A trapped atom with Weyl spin–orbit coupling

A spin-½ particle in three continuum dimensions has H = ½p² + ½r² + σ·p + ½σ·L, with Pauli matrices σ and ħ = m = 1. Enclose E, the second level of total angular momentum J = 3/2.

Bounds, including intermediate ones, are rounded outwards (lower ones down, upper ones up). Relative gaps and percentages come from the printed numbers.

The oscillator states (n, ℓ) in this sector have ℓ = 1 or 2, and energy 2n + ℓ + 3/2. On them σ·L = 1 and −3. The term in σ·p joins (n, 1) to (n, 2), with the squared element (n + 5/2), and (n, 2) to (n + 1, 1), with (n + 1). The sector is a chain with energies aᵢ and bonds bᵢ from i to i + 1:
i | n, ℓ | aᵢ | bᵢ²
0 | 0, 1 | 3 | 2.5
1 | 0, 2 | 2 | 1
2 | 1, 1 | 5 | 3.5
3 | 1, 2 | 4 | 2
4 | 2, 1 | 7 | 4.5
5 | 2, 2 | 6 | 3
6 | 3, 1 | 9 | 5.5
7 | 3, 2 | 8 | 4
8 | 4, 1 | 11 | 6.5
9 | 4, 2 | 10 | 5
10 | 5, 1 | 13 | 7.5
11 | 5, 2 | 12 | 6

Cutting the chain gives upper bounds. For lower bounds, Cauchy–Schwarz trades each bond b of the tail for shifts −w and −b²/w of its two sites. If the tail then stays above ε, there are at most as many levels below ε as negative pivots dᵢ = aᵢ − ε − bᵢ²/dᵢ₊₁.

Keep 5 sites, with w alternating between 1.5 and 0.58 from b₄ on. Site 5 becomes 6 − 0.58 − 4.5/1.5 ≥ 2.42, and site 6 becomes 9 − 1.5 − 3/0.58 ≥ 2.32. Every two sites these rise by 1.3 and 0.28. At ε = 2.23:
  d₄ = 4.77 − 1.5 ≈ 3.27
  d₃ = 1.77 − 2/3.27 ≈ 1.15838
  d₂ = 2.77 − 3.5/1.15838 ≈ −0.2515
  d₁ = −0.23 + 1/0.2515 ≈ 3.75
  d₀ = 0.77 − 2.5/3.75 ≈ 0.10
With one negative pivot, E ≥ 2.23. The plain cut at ε = 2.36 has
  d₄ = 4.64
  d₃ = 1.64 − 2/4.64 ≈ 1.209
  d₂ = 2.64 − 3.5/1.209 ≈ −0.255
  d₁ = −0.36 + 1/0.255 ≈ 3.56
  d₀ = 0.64 − 2.5/3.56 ≈ −0.062
With two negative pivots, E ≤ 2.36.

Keep 10 sites, with w alternating between 0.51 and 0.82 from b₉ on. Site 10 becomes 13 − 0.82 − 5/0.51 ≥ 2.3760784, and site 11 becomes 12 − 0.51 − 7.5/0.82 ≥ 2.3436585. Every two sites these rise by 0.039 and 0.78. At ε = 2.2490283:
  d₉ = 7.7509717 − 0.51 ≈ 7.2409717
  d₈ = 8.7509717 − 6.5/7.2409717 ≈ 7.85330212
  d₇ = 5.7509717 − 4/7.85330212 ≈ 5.241631815
  d₆ = 6.7509717 − 5.5/5.241631815 ≈ 5.7016801446
  d₅ = 3.7509717 − 3/5.7016801446 ≈ 3.2248110028
  d₄ = 4.7509717 − 4.5/3.2248110028 ≈ 3.3555410853
  d₃ = 1.7509717 − 2/3.3555410853 ≈ 1.15494263966
  d₂ = 2.7509717 − 3.5/1.15494263966 ≈ −0.2794818306
  d₁ = −0.2490283 + 1/0.2794818306 ≈ 3.32902183
  d₀ = 0.7509717 − 2.5/3.32902183 ≈ 0.00000036
With one negative pivot, E ≥ 2.2490283. The plain cut at ε = 2.2490314 has
  d₉ = 7.7509686
  d₈ = 8.7509686 − 6.5/7.7509686 ≈ 7.9123637
  d₇ = 5.7509686 − 4/7.9123637 ≈ 5.24543067
  d₆ = 6.7509686 − 5.5/5.24543067 ≈ 5.70243696
  d₅ = 3.7509686 − 3/5.70243696 ≈ 3.22487773
  d₄ = 4.7509686 − 4.5/3.22487773 ≈ 3.35556686
  d₃ = 1.7509686 − 2/3.35556686 ≈ 1.154944118
  d₂ = 2.7509686 − 3.5/1.154944118 ≈ −0.27948105
  d₁ = −0.2490314 + 1/0.27948105 ≈ 3.3290287
  d₀ = 0.7509686 − 2.5/3.3290287 ≈ −0.0000012
With two negative pivots, E ≤ 2.2490314.

In exact arithmetic, with gaps relative to the oscillator energy 1:
sites | first w | lower | upper | relative gap | seconds
2 | 0.83 | 1.5 | 4.2 | 2.7 | 0.03
3 | 2.9 | 1.8 | 3.9 | 2.1 | 0.03
4 | 0.62 | 2.23 | 2.62 | 0.39 | 0.04
5 | 1.5 | 2.23 | 2.36 | 0.13 | 0.03
6 | 0.55 | 2.247 | 2.268 | 0.021 | 0.04
8 | 0.51 | 2.24902 | 2.24939 | 3.7e-4 | 0.04
10 | 0.51 | 2.2490283 | 2.2490314 | 3.1e-6 | 0.04
12 | 0.51 | 2.249028369 | 2.249028384 | 1.5e-8 | 0.04

The eigenstate's weights on sites 0 to 9 are about 0.0731, 0.0165, 0.2110, 0.5537, 0.0983, 0.0426, 0.0039, 7.9e-4, 5.1e-5 and 6.3e-6 (uncertified). Second-order perturbation theory from site 0 gives 3 + 2.5/1 ≈ 5.500, which is above the best upper bound by 325% of 1.

The lowest level at four values of J:
J | without σ·p | lower | upper
1/2 | 1.5 | 0.06804 | 0.06805
3/2 | 2 | 0.63197 | 0.63198
5/2 | 2.5 | 1.18276 | 1.18277
7/2 | 3 | 1.72262 | 1.72263
Of these, J = 1/2 is the lowest.